Ground-state bootstrap of two coupled Kerr oscillators with two- and three-photon driving

Bosonic modes a and b have, with no cut-off on the number of quanta,
  H = a†²a² − a†a − 0.5(a†² + a²) + b†²b² − b†b − 0.25(b†³ + b³) − 0.5(a†b† + ab) − (a†b + b†a).
Bound its lowest eigenvalue E₀ on both sides.

Bounds, including derived ones, are rounded outwards (lower ones down, upper ones up). Widths and growth factors come from the printed numbers.

Means are taken in a ground state, averaged over complex conjugation, so they are real. The equations of motion are
  [a, H] = 2a†a² − a† − a − 0.5b† − b
  [b, H] = 2b†b² − 0.75b†² − 0.5a† − a − b
Stationarity, ⟨[O, H]⟩ = 0, gives
  O = a: 2⟨a†a²⟩ − 2⟨a⟩ − 1.5⟨b⟩ = 0
  O = b: 2⟨b†b²⟩ − 0.75⟨b²⟩ − 1.5⟨a⟩ − ⟨b⟩ = 0
  O = a²: 4⟨a†a³⟩ − 2⟨a†a⟩ − 2⟨ab⟩ − ⟨b†a⟩ − 1 = 0
  O = a†b: −2⟨a†b†a²⟩ + 2⟨b†²ab⟩ − 0.75⟨ab²⟩ − 0.5⟨a²⟩ − ⟨a†a⟩ + ⟨ab⟩ + 0.5⟨b²⟩ + ⟨b†b⟩ = 0
  O = ab: 2⟨a†a²b⟩ + 2⟨b†ab²⟩ − 0.75⟨b†²a⟩ − ⟨a²⟩ − 0.5⟨a†a⟩ − 2⟨ab⟩ − ⟨b†a⟩ − ⟨b²⟩ − 0.5⟨b†b⟩ − 0.5 = 0
No operator lowers the ground energy, so ⟨O†[H, O]⟩ ≥ 0:
  O = a: −2⟨a†²a²⟩ + ⟨a²⟩ + ⟨a†a⟩ + 0.5⟨ab⟩ + ⟨b†a⟩ ≥ 0
  O = a†: 2⟨a†²a²⟩ − ⟨a²⟩ + 3⟨a†a⟩ − 0.5⟨ab⟩ − ⟨b†a⟩ − 1 ≥ 0
  O = b: −2⟨b†²b²⟩ + 0.75⟨b³⟩ + 0.5⟨ab⟩ + ⟨b†a⟩ + ⟨b†b⟩ ≥ 0
  O = b†: 2⟨b†²b²⟩ − 0.75⟨b³⟩ − 0.5⟨ab⟩ − ⟨b†a⟩ + 3⟨b†b⟩ − 1 ≥ 0
  O = a†a: 2⟨a²⟩ + 0.5⟨ab⟩ + ⟨b†a⟩ ≥ 0
  O = a†b: 2⟨a†²b†a²b⟩ − 2⟨a†b†²ab²⟩ + 0.75⟨a†ab³⟩ + 0.5⟨a†a²b⟩ + ⟨a†b†a²⟩ − ⟨b†a²b⟩ + 4⟨a†b†ab⟩ − 0.5⟨b†ab²⟩ − ⟨b†²ab⟩ − 2⟨b†²b²⟩ + 0.75⟨b³⟩ + ⟨ab⟩ + ⟨b†a⟩ ≥ 0

By themselves, squares O†O with O above degree 2 add nothing, since their leading terms can't cancel. They count in the rows that impose both ⟨O†O⟩ ≥ 0 and ⟨O†[H, O]⟩ ≥ 0. The table has the least and greatest ⟨H⟩ that the constraints allow, for all O up to a degree, from exactly checked semidefinite duals. The width between them is relative to 0.555, the best upper bound's gain over the best coherent state, whose energy is about −5.533.

constraints | free moments | lower | upper | width | seconds
squares only | 37 | −6.233 | none | — | 0.05
both, degree 2 | 55 | −6.228 | −0.895 | 9.6 | 0.09
both, degree 3 | 129 | −6.0900 | −4.223 | 3.4 | 2
both, degree 4 | 241 | −6.08786720 | −5.331 | 1.4 | 27

A trial state with 30 oscillator states a mode gives E₀ ≤ −6.08786644. With constraints left out at degree 3, each bound's distance from the opposite end of the best interval, [−6.08786720, −6.08786644], grows by the factor in brackets:

restriction | lower | upper
O above degree 2 only annihilates | −6.138 (×23) | −1.406 (×2.5)
O above degree 2 has at most one creation operator | −6.105 (×8.0) | −2.196 (×2.1)
no O above degree 2 mixes modes | −6.110 (×10) | −2.279 (×2.0)
⟨O†[H, O]⟩ ≥ 0 only to degree 2, stationarity kept | −6.0919 (×1.9) | −2.691 (×1.8)
⟨O†O⟩ only to degree 2 | −6.212 (×58) | −2.375 (×2.0)

With ⟨H⟩ at most the trial state's energy, the constraints bound other means, beside uncertified values.

mean of | certified at degree 3 | an optimum with squares only
a†a | [1.9310, 1.9404] | 1.93
b†b | [1.868, 1.879] | 1.92
a†²a² | [2.921, 2.951] | 2.76
a† + a | [2.659, 2.724] | 1.57
a†² + a² | [3.210, 3.226] | 3.12
a†b + b†a | [3.632, 3.656] | 3.52
a†b† + ab | [3.633, 3.657] | 3.32
a†b†ab | [3.615, 3.647] | 3.68

The best coherent state, rounded to a = 1.3 and b = 1.3, gives E₀ ≤ −5.526. The ratio ⟨a†²a²⟩/⟨a†a⟩² is in [0.775, 0.792], so the number distribution is narrower than Poisson's.